Weighted Anderson clusters for a spin-(½, 1, ½) Heisenberg strip with three sites, two triangles and two squares per cell

Each cell n ∈ ℤ has spins aₙ, bₙ and cₙ of lengths ½, 1 and ½ (ħ = 1), and

H = Σₙ [0.75 (aₙ·bₙ + bₙ·cₙ + cₙ·aₙ₊₂) + aₙ·aₙ₊₁ + cₙ·cₙ₊₁ + aₙ·bₙ₊₁ + bₙ·cₙ₊₁].

Bound the ground-state energy per cell, e, by sharing each coupling among its copies in a finite cluster, equally and then optimally.

Gaps come from the printed, rounded bounds.

If the translates of K add up to H, then e is at least K's lowest level. All bounds are verified and rounded outwards. On the consecutive sites b₁, c₁, a₂, b₂, c₂, a₃, b₃ (written b₁…b₃), equal shares give

K = (3/8) (a₂·b₂ + a₃·b₃ + b₁·c₁ + b₂·c₂) + a₂·a₃ + c₁·c₂ + a₂·b₃ + b₁·c₂ + (3/4) c₁·a₃.

The lowest sectors of K begin at −2.484 for total spin 0 (13 multiplets), −2.761 for 1 (30), −2.872 for 2 (29) and −2.264 for 3 (17). So e ≥ −2.872.

The lowest multiplet has ⟨a₂·b₂⟩ = −0.42 and ⟨a₃·b₃⟩ = −0.002; ⟨b₁·c₁⟩ = −0.002 and ⟨b₂·c₂⟩ = −0.42. To first order, moving part of a positive coupling to a copy with a higher mean raises the level. Optimizing and rounding gives

K = 0.25 a₂·b₂ + 0.5 a₃·b₃ + 0.5 b₁·c₁ + 0.25 b₂·c₂ + a₂·a₃ + c₁·c₂ + a₂·b₃ + b₁·c₂ + 0.75 c₁·a₃.

The lowest sectors of K begin at −2.514 for total spin 0, −2.786 for 1, −2.782 for 2 and −2.051 for 3. So e ≥ −2.786. This cluster's −2.785 in the table below uses the shares before rounding.

Matrix-product states of bond dimension χ give e ≤ −1.546 (χ = 2), −1.813 (χ = 4), −2.185 (χ = 8), −2.202 (χ = 16), −2.235 (χ = 32) and −2.239 (χ = 48). For 8 of the 14 clusters tried, picked by their results, the table has the lower bound with equal shares, that level's total spin, and the bound with optimized shares. A gap is the distance to −2.239 as a fraction of |e| ≈ 2.239.

cluster | spins | states | equal shares | total spin | gap | optimized | gap | time
b₁…b₃ | 7 | 432 | −2.872 | 2 | 28% | −2.785 | 24% | 0.03 s
a₁…b₃ | 8 | 864 | −2.847 | 3/2 | 27% | −2.752 | 23% | 0.07 s
a₁…c₃ | 9 | 1728 | −2.764 | 1 | 23% | −2.697 | 20% | 0.2 s
b₁…a₄ | 9 | 1728 | −2.830 | 1 | 26% | −2.517 | 12% | 0.2 s
c₁…b₄ | 9 | 1728 | −2.830 | 1 | 26% | −2.517 | 12% | 0.2 s
b₁…b₄ | 10 | 5184 | −2.578 | 1 | 15% | −2.408 | 7.5% | 0.6 s
a₁…b₄ | 11 | 10368 | −2.519 | ½ | 13% | −2.372 | 5.9% | 1 s
b₁…c₄ | 11 | 10368 | −2.519 | ½ | 13% | −2.372 | 5.9% | 0.9 s

So −2.372 ≤ e ≤ −2.239. The lower bound comes from the row a₁…b₄, by a separate certificate that is not printed. Optimized, b₁…a₄ already beats the −2.519 of eleven spins with equal shares. On b₁…a₄ optimizing gains 0.313. With the rest kept equal, reweighting aₙ·bₙ, bₙ·cₙ and cₙ·aₙ₊₂ alone recovers 10% of the unrounded gain; aₙ·aₙ₊₁, cₙ·cₙ₊₁ and bₙ·cₙ₊₁ alone, 55% (separate gains need not add up).

On b₁…c₄, the rounded shares below, listed from left to right, prove e ≥ −2.374. This cluster's −2.372 in the table above uses the shares before rounding. At the optimum, some state of the lowest level gives all copies of a term one mean. The means are uncertified.

term | copies' means at equal shares | new shares | common mean at the optimum | trial state
aₙ·bₙ | −0.50, −0.22, −0.72 | −0.03, 0.65, 0.13 | −0.427 | −0.433
bₙ·cₙ | −0.86, −0.08, −0.32, −0.43 | 0.1, 0.31, 0.36, −0.02 | −0.430 | −0.433
aₙ·aₙ₊₁ | −0.01, 0.14 | 0.64, 0.36 | 0.062 | 0.084
cₙ·cₙ₊₁ | 0.14, −0.04, 0.06 | 0.28, 0.34, 0.38 | 0.070 | 0.084
aₙ·bₙ₊₁ | −0.84, −0.83 | 0.32, 0.68 | −0.805 | −0.821
bₙ·cₙ₊₁ | −0.73, −0.94, −0.87 | 0.46, 0.26, 0.28 | −0.832 | −0.821
cₙ·aₙ₊₂ | −0.32, −0.43 | 0.46, 0.29 | −0.298 | −0.154

Periodic rings have the uncertified energies per cell −2.0443 for 3 cells (above [−2.372, −2.239]) and −2.0777 for 4 (above).

With coupling J on aₙ·bₙ, bₙ·cₙ and cₙ·aₙ₊₂, the cluster b₁…b₃ has these rounded best shares. The upper bounds use χ ≤ 16.

J | equal-share bound | shares of aₙ·bₙ | bₙ·cₙ | e ≥ | e ≤
0.375 | −2.537 | 0, 0.375 | 0.35, 0.025 | −2.408 | −2.058
1.125 | −3.341 | 0.5, 0.625 | 0.6, 0.525 | −3.300 | −2.703
1.5 | −3.930 | 0.77, 0.73 | 0.73, 0.77 | −3.929 | −3.365
2.25 | −5.352 | 1, 1.25 | 1.25, 1 | −5.346 | −4.833